Barta and Temple with polynomials for a linear-plus-quadratic potential in a ball

(a) A particle in the unit ball, with ψ = 0 on the boundary, has H = −∇² + V with V = 2r² − 4r (ħ²/2m = 1). E₀ is its lowest energy with angular momentum ℓ = 2. Enclose E₀.
(b) As in (a), with V = 2r² − 12r.
(c) As in (a), with V = 2r² − 30r.

Bounds are rounded outwards (lower ones down, upper ones up), the second level without V is rounded down, and energy variances are rounded up. Gaps and percentages come from the rounded numbers as printed.

(a) Writing ψ = r²Yf(r), with Y a spherical harmonic, makes f a radial function in 7 dimensions, with ∇²f = f″ + 6f′/r and weight r⁶.

If f > 0 inside, Barta's inequality gives E₀ ≥ inf U, where U = Hf/f.

For f = (1 − r)(1 − 3r/4) = 1 − 7r/4 + 3r²/4, Hf = 21/(2r) − 21/2 − 4r + 9r² − 13r³/2 + 3r⁴/2, and
  r(4 − 3r)(U − 89/3) = 42 − 356r/3 + 73r² + 20r³ − 6r⁴ = (r − 2/3)²[r(12 − 6r) + 81] + (32/3)(r − 3/4)² ≥ 0
so E₀ ≥ 89/3 > 29.666.

Without V the second level of this sector is j² > 82, with j the second zero of the Bessel function of order 5/2. As
  V + 2 = 2 − 4r + 2r² = 2(1 − r)² ≥ 0
H's second level is E₁ ≥ 82 − 2 = 80 = ρ. If E₁ ≥ ρ, then (H − E₀)(H − ρ) ≥ 0, so a state of mean energy η < ρ and variance σ² gives Temple's bounds η − σ²/(ρ − η) ≤ E₀ ≤ η.

For f = 1 − 7r/4 + 3r²/4, (H − 32)f = 21/(2r) − 85/2 + 52r − 15r² − 13r³/2 + 3r⁴/2. Averaging over the normalized measure, ⟨rⁿ⟩ = 7/(n + 7). Then
  ‖f‖² = ⟨1 − 7r/2 + 73r²/16 − 21r³/8 + 9r⁴/16⟩ = 1 − 49/16 + 511/144 − 147/80 + 63/176 = 13/1980
  (f, (H − 32)f) = ⟨21/(2r) − 487/8 + 537r/4 − 1103r²/8 + 235r³/4 + 13r⁴/8 − 15r⁵/2 + 9r⁶/8⟩ = 49/4 − 487/8 + 3759/32 − 7721/72 + 329/8 + 91/88 − 35/8 + 63/104 = −103/41184
  ‖(H − 32)f‖² = ⟨441/(4r²) − 1785/(2r) + 11593/4 − 4735r + 7685r²/2 − 976r³ − 1157r⁴/2 + 351r⁵ − 11r⁶/4 − 39r⁷/2 + 9r⁸/4⟩ = 3087/20 − 4165/4 + 11593/4 − 33145/8 + 53795/18 − 3416/5 − 8099/22 + 819/4 − 77/52 − 39/4 + 21/20 = 3551/51480
so η = 32 + (−103/41184)/(13/1980) = 42749/1352 and σ² = (3551/51480)/(13/1980) − (515/1352)² < 10.4. Thus E₀ ≥ 42749/1352 − 10.4/(80 − 42749/1352) > 31.404.

So 31.404 ≤ E₀ ≤ 31.620, a gap of 0.65% of the kinetic energy (33.2). Numerically (uncertified) E₀ ≈ 31.5038. On the same scale the lower bounds 29.666 and 31.404 miss it by 5.5% and 0.30%, and the upper by 0.35%.

(b) For f = (1 − r)(1 − 3r/4) = 1 − 7r/4 + 3r²/4, Hf = 21/(2r) − 21/2 − 12r + 23r² − 25r³/2 + 3r⁴/2, and
  r(4 − 3r)(U − 24) = 42 − 96r + 24r² + 44r³ − 6r⁴ = r(r − 2/3)²(36 − 6r) + (224/3)(r − 3/4)² ≥ 0
so E₀ ≥ 24.

As
  V + 10 = 10 − 12r + 2r² = (1 − r)(10 − 2r) ≥ 0
H's second level is E₁ ≥ 82 − 10 = 72 = ρ.

For f = 1 − r/2 − 3r²/2 + r³, (H − 26)f = 3/r − 5 − 23r + 47r² − 9r³ − 15r⁴ + 2r⁵. Averaging over the normalized measure, ⟨rⁿ⟩ = 7/(n + 7). Then
  ‖f‖² = ⟨1 − r − 11r²/4 + 7r³/2 + 5r⁴/4 − 3r⁵ + r⁶⟩ = 1 − 7/8 − 77/36 + 49/20 + 35/44 − 7/4 + 7/13 = 1031/51480
  (f, (H − 26)f) = ⟨3/r − 13/2 − 25r + 69r² − 3r³ − 104r⁴ + 70r⁵ + 25r⁶/2 − 18r⁷ + 2r⁸⟩ = 7/2 − 13/2 − 175/8 + 161/3 − 21/10 − 728/11 + 245/6 + 175/26 − 9 + 14/15 = 25/3432
  ‖(H − 26)f‖² = ⟨9/r² − 30/r − 113 + 512r + 5r² − 2162r³ + 2785r⁴ − 176r⁵ − 1421r⁶ + 458r⁷ + 189r⁸ − 60r⁹ + 4r¹⁰⟩ = 63/5 − 35 − 113 + 448 + 35/9 − 7567/5 + 19495/11 − 308/3 − 9947/13 + 229 + 441/5 − 105/4 + 28/17 = 60457/437580
so η = 26 + (25/3432)/(1031/51480) = 27181/1031 and σ² = (60457/437580)/(1031/51480) − (375/1031)² < 6.77. Thus E₀ ≥ 27181/1031 − 6.77/(72 − 27181/1031) > 26.215.

So 26.215 ≤ E₀ ≤ 26.364, a gap of 0.45% of the kinetic energy (33.3). Numerically (uncertified) E₀ ≈ 26.2899. On the same scale the lower bounds 24.000 and 26.215 miss it by 6.9% and 0.22%, and the upper by 0.22%.

(c) For f = (1 − r)(1 − 2r/3) = 1 − 5r/3 + 2r²/3, Hf = 10/r − 28/3 − 30r + 52r² − 70r³/3 + 4r⁴/3, and
  r(1 − r)(3 − 2r)(U − 31/3) = 30 − 59r − 115r²/3 + 406r³/3 − 70r⁴ + 4r⁵ = (r − 3/4)²[(1 − r)[r(60 − 4r) + 275/12] + 243/8] + 3/128 + 5r/64 ≥ 0
so E₀ ≥ 31/3 > 10.33.

For f = (1 − r)(1 + r − 7r²/5) = 1 − 12r²/5 + 7r³/5, Hf = 168/5 − 318r/5 + 2r² + 72r³ − 234r⁴/5 + 14r⁵/5, and
  (5 + 5r − 7r²)(U − 13) = 103 − 215r − 49r² + 220r³ − 14r⁴ = (r − 2/3)²[r(604/3 − 14r) + 629/3] + 16(r − 673/864)² + 4991/46656 ≥ 0
so E₀ ≥ 13.

As
  V + 28 = 28 − 30r + 2r² = (1 − r)(28 − 2r) ≥ 0
H's second level is E₁ ≥ 82 − 28 = 54 = ρ.

For f = 1 − 5r/3 + 2r²/3, (H − 15)f = 10/r − 73/3 − 5r + 42r² − 70r³/3 + 4r⁴/3. Averaging over the normalized measure, ⟨rⁿ⟩ = 7/(n + 7). Then
  ‖f‖² = ⟨1 − 10r/3 + 37r²/9 − 20r³/9 + 4r⁴/9⟩ = 1 − 35/12 + 259/81 − 14/9 + 28/99 = 29/3564
  (f, (H − 15)f) = ⟨10/r − 41 + 380r/9 + 307r²/9 − 290r³/3 + 614r⁴/9 − 160r⁵/9 + 8r⁶/9⟩ = 35/3 − 41 + 665/18 + 2149/81 − 203/3 + 4298/99 − 280/27 + 56/117 = −53/23166
  ‖(H − 15)f‖² = ⟨100/r² − 1460/(3r) + 4429/9 + 3250r/3 − 7457r²/3 + 6680r³/9 + 17392r⁴/9 − 5920r⁵/3 + 5908r⁶/9 − 560r⁷/9 + 16r⁸/9⟩ = 140 − 5110/9 + 4429/9 + 11375/12 − 52199/27 + 4676/9 + 121744/99 − 10360/9 + 41356/117 − 280/9 + 112/135 = 927/2860
so η = 15 + (−53/23166)/(29/3564) = 5549/377 and σ² = (927/2860)/(29/3564) − (106/377)² < 39.8. Thus E₀ ≥ 5549/377 − 39.8/(54 − 5549/377) > 13.70.

So 13.70 ≤ E₀ ≤ 14.72, a gap of 3.0% of the kinetic energy (33.5). Numerically (uncertified) E₀ ≈ 14.386. On the same scale the lower bounds 10.33, 13.00 and 13.70 miss it by 12%, 4.1% and 2.0%, and the upper by 1.0%.